Frustrating spins 1 and 3/2 on a vertex-sharing pair of tetrahedra

Sites 1, 2, 4, 5, 6, 7 have spin s = 1; site 3 has spin s = 3/2. H = Σ J Sᵢ·Sⱼ over 12 bonds:
J = 2 on 1–3, 3–4
J = 1 on 1–2, 2–4, 4–5, 4–6, 4–7
J = x on 1–4, 2–3, 5–6, 5–7, 6–7
As x rises from 0, bound the first point x* at which the ground state's total spin changes.

Bounds are rounded outwards (lower ones down, upper ones up), and the intercepts and slopes of the states' lines are rounded up. Percentages come from the printed bounds.

Write H = A + xB. For x ≤ 0, Lieb–Mattis applies to the sublattices {1,4} and {2,3,5,6,7}, of spins 2×1 = 2 and 4×1 + 3/2 = 11/2, so S = 7/2. Let E be the lowest energy with S = 7/2, and F that of the other 7 sectors. Certified diagonalization (<0.1 s) gives, at x = 0:
S | multiplets | energy ≥ | slope ⟨B⟩ ≤
1/2 | 76 | −11.303 | −0.571
3/2 | 120 | −12.051 | 0.415
5/2 | 120 | −12.900 | 2.402
7/2 | 89 | −13.797 | 5.392
9/2 | 50 | −10.431 | 4.999
11/2 | 21 | −5.390 | 4.738
13/2 | 6 | 1.871 | 5.128
The one sector left out has energy ≥ 10.999.

Split B into solvable pieces, with S(…) summing spins:
  0.5 S(5,6,7)² ≥ 0
  S₁·S₄ ≥ −1×(1 + 1) = −2
  S₂·S₃ ≥ −1×(3/2 + 1) = −2.5
Subtract the squares' s(s+1) terms, 1.5×2 = 3. So B ≥ −2 − 2.5 − 3 = −7.5. By Weyl, F ≥ −12.9 − 7.5x while E's state at x = 0 gives E ≤ −13.796 + 5.392x, so x* ≥ 0.896/12.892 ≥ 0.0695.

E and F are concave, so they lie above their chords and below their states' lines ⟨A⟩ + x⟨B⟩. The spin holds while one of E's lines is under F's chords, and has changed once one of F's lines is under E's chords. A coarse scan first finds the spin changed at x = 0.5, so start there.
x = 0.5: E ≥ −11.114 with line −13.779 + 5.332x, and F ≥ −11.859 (S = 3/2) with line −12.029 + 0.343x.
  −13.796 + 5.392x minus F's chord is −0.896 at 0 and 0.759 at 0.5, so x* ≥ 0.5×0.896/1.655 ≥ 0.270.
  S = 5/2's line from x = 0, −12.899 + 2.402x, minus E's chord is 0.898 at 0 and −0.584 at 0.5, so x* ≤ 0.5×0.898/1.482 ≤ 0.303.
x = 0.29: E ≥ −12.237 with line −13.792 + 5.363x, and F ≥ −12.208 (S = 5/2) with line −12.894 + 2.372x.
  [0, 0.29] is safe: at worst, at 0.29, −12.236 < −12.208.
  −13.792 + 5.363x minus F's chord is −0.02873 at 0.29 and 0.7485 at 0.5, so x* ≥ 0.29 + 0.21×0.02873/0.77723 ≥ 0.2977.
  −12.894 + 2.372x minus E's chord is 0.03088 at 0.29 and −0.594 at 0.5, so x* ≤ 0.29 + 0.21×0.03088/0.62488 ≤ 0.3004.
x = 0.302: E ≥ −12.1727 with line −13.7917 + 5.3613x, and F ≥ −12.1788 (S = 5/2) with line −12.8945 + 2.3701x.
  −13.7917 + 5.3613x minus F's chord is −0.028923 at 0.29 and 0.0062126 at 0.302, so x* ≥ 0.29 + 0.012×0.028923/0.0351356 ≥ 0.2998.
  −12.8945 + 2.3701x minus E's chord is 0.029829 at 0.29 and −0.0060298 at 0.302, so x* ≤ 0.29 + 0.012×0.029829/0.0358588 ≤ 0.3000.

So 0.2998 ≤ x* ≤ 0.3000. The width is 0.067% of the lower end, and Weyl's bound reached 23% of that end. To first order in x, S = 5/2 would cross at (−12.9 + 13.797)/(5.392 − 2.402) ≈ 0.300. Classical spins start to cant near 0.333. Further diagonalization finds a ground state with S = 5/2 at x = 0.301; S = 3/2 at x = 0.5; S = 1/2 at x = 1, 1.5, 2, 3, 5 and 10.